Effective mass along ∇x from the ground state's density, in a simple cubic lattice with space group Pa3̄

In the infinite continuum, H = −∇² + (∇²√ρ)/√ρ has ground state √ρ, where

ρ = 1 + 0.8 C₁ − 0.1 C₂
C₁ = cos x cos y cos z
C₂ = cos(2x + y) − cos(2x − y) + cyclic

For small k along ∇x the lowest band is φ|k|². Bound φ = m/m*, which is also a mean-field condensate's superfluid fraction at this density. “+ cyclic” adds the two images, under x → y → z → x, of all the terms before it in its sum.

Bounds are rounded outwards (lower ones down, upper ones up). Percentages come from the printed numbers.

For periodic u, the state √ρ exp(iκ(x + u)) has energy κ²J, where J = ⟨ρ|∇(x + u)|²⟩ is a mean over the cell. The best u is exact to order κ², so φ = min J. Subdividing the cell proves 0.19 ≤ ρ ≤ 1.81, so φ ≥ 0.19. By Cauchy–Schwarz, any conserved current also gives a lower bound. A uniform one gives φ ≥ 1/⟨1/ρ⟩ ≥ 0.85, and straight streamlines (Leggett) the mean of each line's harmonic mean, φ ≥ 0.88. At fixed x, ρ averages to 1, so no u(x) improves on φ ≤ 1.

Any u has a residual r = ∇·ρ∇(x + u), and correcting it would lower J by exactly ⟨r (−∇·ρ∇)⁻¹ r⟩. Replacing ρ there by its extremes puts the minimum between J − R/0.19 and J − R/1.81, where R = ⟨r (−∇²)⁻¹ r⟩. These 21 waves are needed, with −∇²f = tf:

wave | t | mean square
f₁ = sin x cos y cos z | 3 | 1/8
f₂ = cos 2x sin y | 5 | 1/4
f₃ = cos x sin 2z | 5 | 1/4
f₄ = cos y sin z | 2 | 1/4
f₅ = sin 2x | 4 | 1/2
f₆ = cos 2x cos y sin z | 6 | 1/8
f₇ = cos x sin 2y cos z | 6 | 1/8
f₈ = sin x sin y sin 2z | 6 | 1/8
f₉ = sin 2x cos 2y | 8 | 1/4
f₁₀ = sin 2x cos 2z | 8 | 1/4
f₁₁ = cos y sin 3z | 10 | 1/4
f₁₂ = sin 2x cos 2y cos 2z | 12 | 1/8
f₁₃ = cos 3x sin 2y cos z | 14 | 1/8
f₁₄ = sin 3x sin y sin 2z | 14 | 1/8
f₁₅ = cos 2x cos 3y sin z | 14 | 1/8
f₁₆ = cos 2x cos y sin 3z | 14 | 1/8
f₁₇ = sin x sin 3y sin 2z | 14 | 1/8
f₁₈ = cos x sin 2y cos 3z | 14 | 1/8
f₁₉ = sin 4x | 16 | 1/2
f₂₀ = sin 4x cos 2y | 20 | 1/4
f₂₁ = sin 2x cos 4z | 20 | 1/4

∇x·∇C₁ = −f₁ and ∇x·∇C₂ = −4 f₂ − 2 f₃. So u = 0 has r = −0.8 f₁ + 0.4 f₂ + 0.2 f₃ and R = 0.8²×(1/8)/3 + 0.4²×(1/4)/5 + 0.2²×(1/4)/5 ≈ 0.03667, giving 0.807 ≤ φ ≤ 0.980, which gains nothing from below. Next vary u in f₁, f₂ and f₃.

−∇·(C₁∇f₁) = (1/4) f₅ + (1/2) f₉ + (1/2) f₁₀ + (3/4) f₁₂
−∇·(C₂∇f₁) = f₆ − f₇ − f₈ − 2 f₁₁ + 3 f₁₃ + 3 f₁₆ − 3 f₁₇
−∇·(C₁∇f₂) = f₇ + 2 f₁₃
−∇·(C₂∇f₂) = −3 f₆ + 3 f₈ − 7 f₁₄ + 7 f₁₅ − 4 f₁₉ + 5 f₂₀
−∇·(C₁∇f₃) = (1/2) f₄ + f₆ + (3/2) f₁₁ + 2 f₁₆
−∇·(C₂∇f₃) = −f₅ − 3 f₇ − 3 f₈ − 7 f₁₄ + 7 f₁₈ + 5 f₂₁

With coefficients c₁, c₂ and c₃, J = 1 + 0.2 c₁ − 0.2 c₂ − 0.1 c₃ + 0.375 c₁² + 1.25 c₂² + 1.25 c₃². Near its minimum, u = −0.27 f₁ + 0.08 f₂ + 0.04 f₃ has J ≈ 0.96334 and
r = 0.01 f₁ − 0.016 f₄ + 0.05 f₅ − 0.083 f₆ − 0.049 f₇ + 0.039 f₈ + 0.108 f₉ + 0.108 f₁₀ + 0.006 f₁₁ + 0.162 f₁₂ − 0.209 f₁₃ − 0.084 f₁₄ + 0.056 f₁₅ − 0.145 f₁₆ + 0.081 f₁₇ + 0.028 f₁₈ − 0.032 f₁₉ + 0.04 f₂₀ + 0.02 f₂₁.
Then R ≈ 0.00237 (its largest parts being 16% from f₁₃, 15% from f₉ and 15% from f₁₀), so 0.950 ≤ φ ≤ 0.963. The best u has the symmetry of ∇x·∇ρ, and all such waves up to a cutoff give:

symmetrized waves in u | J ≤ | φ ≥ | φ ≤ | width/(1 − φ) | time
7 with t ≤ 5 | 0.9630 | 0.9522 | 0.9619 | 24% | 2 ms
16 with t ≤ 9 | 0.9621 | 0.9555 | 0.9614 | 15% | 0.9 ms
38 with t ≤ 17 | 0.96069 | 0.95957 | 0.96058 | 2.5% | 17 ms
86 with t ≤ 29 | 0.96044 | 0.96023 | 0.96042 | 0.48% | 2 ms
193 with t ≤ 51 | 0.960382 | 0.960355 | 0.960379 | 0.061% | 21 ms
426 with t ≤ 86 | 0.9603744 | 0.9603725 | 0.9603742 | 0.0043% | 27 ms

So 1.0412607 ≤ m*/m ≤ 1.0412627. Second order in ρ − 1 gives 1 − 0.03667, which is provably too high, by about 7.5% of 1 − φ.

Changing the modulation gives:

ρ | second order | certified φ
1 + 0.4 C₁ − 0.05 C₂ | 0.9908 | [0.9906, 0.9907]
1 − 0.1 C₂ | 0.9900 | [0.9898, 0.9899]
1 + 0.8 C₁ | 0.9733 | [0.9716, 0.9717]